Closed-walk bounds for the Kitaev model on the anisotropic honeycomb lattice, K = (3, 1)

Spins 1/2, with their three Pauli matrices Γ, sit on the infinite anisotropic honeycomb lattice. Its 2D cell has two sites (A1, A2), and A2(−1,0) is A2 shifted by (−1,0) cells. Each cell's three bonds form two symmetry classes:
class 1, K₁ = 3: A1–A2, A1–A2(−1,0) (making chains)
class 2, K₂ = 1: A1–A2(0,−1) (making dimers)
A site uses a different Γ for each of its bonds in H = Σ K ΓᵢΓⱼ. Bound the ground-state energy per site, e, without assuming a flux sector.

Bounds are rounded outwards (lower ones down, upper ones up), and any percentage after “over” down. Gaps come from the printed bounds.

Kitaev's mapping turns H into free Majorana fermions with conserved bond signs uᵢⱼ = −uⱼᵢ = ±1. For the best signs, e = −⟨|ε|⟩/2, averaged over the eigenvalues ε of Mᵢⱼ = iKuᵢⱼ. Row sums show |ε| ≤ 7. The moments μₙ = ⟨εⁿ⟩ count closed walks, and odd loops cancel against their reverses. Let w₁, w₂, w₃ be the mean product of iu around these loops, from −1 (π flux) to 1:
w₁: A1–A2–A1(1,0)–A2(1,−1)–A1(1,−1)–A2(0,−1), one hexagon a cell
w₂: A1–A2–A1(1,0)–A2(1,0)–A1(2,0)–A2(2,−1)–A1(2,−1)–A2(1,−1)–A1(1,−1)–A2(0,−1), one decagon a cell
w₃: A1–A2–A1(0,1)–A2(0,1)–A1(1,1)–A2(1,0)–A1(1,0)–A2(1,−1)–A1(1,−1)–A2(0,−1), two decagons a cell
With ΣK² = 19 at A1,
  μ₂ = 19
  μ₄ = 559
  μ₆ = 18631 + 486w₁
  μ₈ = 661087 + 49248w₁
  μ₁₀ = 24383719 + 3405240w₁ + 65610w₂ + 14580w₃

Cauchy–Schwarz gives e ≥ −√μ₂/2 ≥ −2.1795. An even polynomial that touches t = |ε| from above at 3 and 6 uses more:
  32076 + 6075t² − 108t⁴ + t⁶ − 26244t = (t − 3)²(t − 6)²(99 + 18t + t²) ≥ 0.
Averaging gives 26244⟨|ε|⟩ ≤ 105760 + 486w₁, which is at most 106246, at w₁ = 1. So e ≥ −53123/26244 > −2.0242.

For a trial sector, take u = 1 along each bond as listed, but −1 on A1–A2, repeated in every cell. Then w₁ = 1, w₂ = 1 and w₃ = 1, and this sector has μ₄ = 559 and μ₆ = 19117. Hölder's inequality gives e ≤ −√(μ₂³/μ₄)/2 ≤ −1.7514, and polynomials under |ε| of degree 8, 12, 16, 20 and 60 give −1.8884, −1.9314, −1.9495, −1.9591 and −1.9736. An uncertified band sum is −1.9745.

Any even polynomial above |ε| on [0, 7] bounds e from below once every loop is given its worst flux. A linear program picks one of each degree, and Sturm's theorem checks it. The last two columns describe the uncertified optimum, and like the gap they use the loop relations.
degree | loop types | e ≥ | with loop relations | relative gap to −1.9736 | touches at t | w₁, w₂, w₃
2 | 0 | −2.1795 | −2.1795 | 10% | 4.4 | –
4 | 0 | −2.0744 | −2.0744 | 5.1% | 3.5, 7.0 | –
6 | 1 | −2.0223 | −2.0223 | 2.5% | 2.7, 6.0 | 1
8 | 1 | −2.0033 | −2.0033 | 1.5% | 2.2, 5.4, 7.0 | 1
10 | 3 | −1.9921 | −1.9921 | 0.94% | 1.9, 4.8, 6.5 | 1, 1, 1
12 | 4 | −1.9873 | −1.9868 | 0.67% | 1.7, 4.3, 6.1, 7.0 | 1, 1, 1
14 | 12 | −1.9833 | −1.9830 | 0.48% | 1.5, 3.9, 5.6, 6.7 | 1, 1, 1
16 | 19 | −1.9821 | −1.9808 | 0.36% | 1.4, 3.5, 5.2, 6.4, 7.0 | 1, 1, 1
18 | 53 | −1.9808 | −1.9792 | 0.28% | 1.3, 3.2, 4.8, 6.0, 6.8 | 1, 1, 1
20 | 102 | −1.9805 | −1.9782 | 0.23% | 1.2, 2.9, 4.6, 5.7, 6.6, 7.0 | 1, 1, 1
The 12472 loop relations at degree 20 are among the linear inequalities that follow when two loops' signs fix that of a third.

The best lower bound is the table's entry for degree 20 with loop relations, from a separate polynomial that isn't printed. So −1.9782 ≤ e ≤ −1.9736. At degree 20 with the loop relations, w₁ ≤ 0.62 would force e ≥ −1.9734, so over 81% of those hexagons have zero flux; and w₂ ≤ 0.53 would force e ≥ −1.9734, so over 76% of those decagons have zero flux; and w₃ ≤ 0.31 would force e ≥ −1.9735, so over 65% of those decagons have zero flux.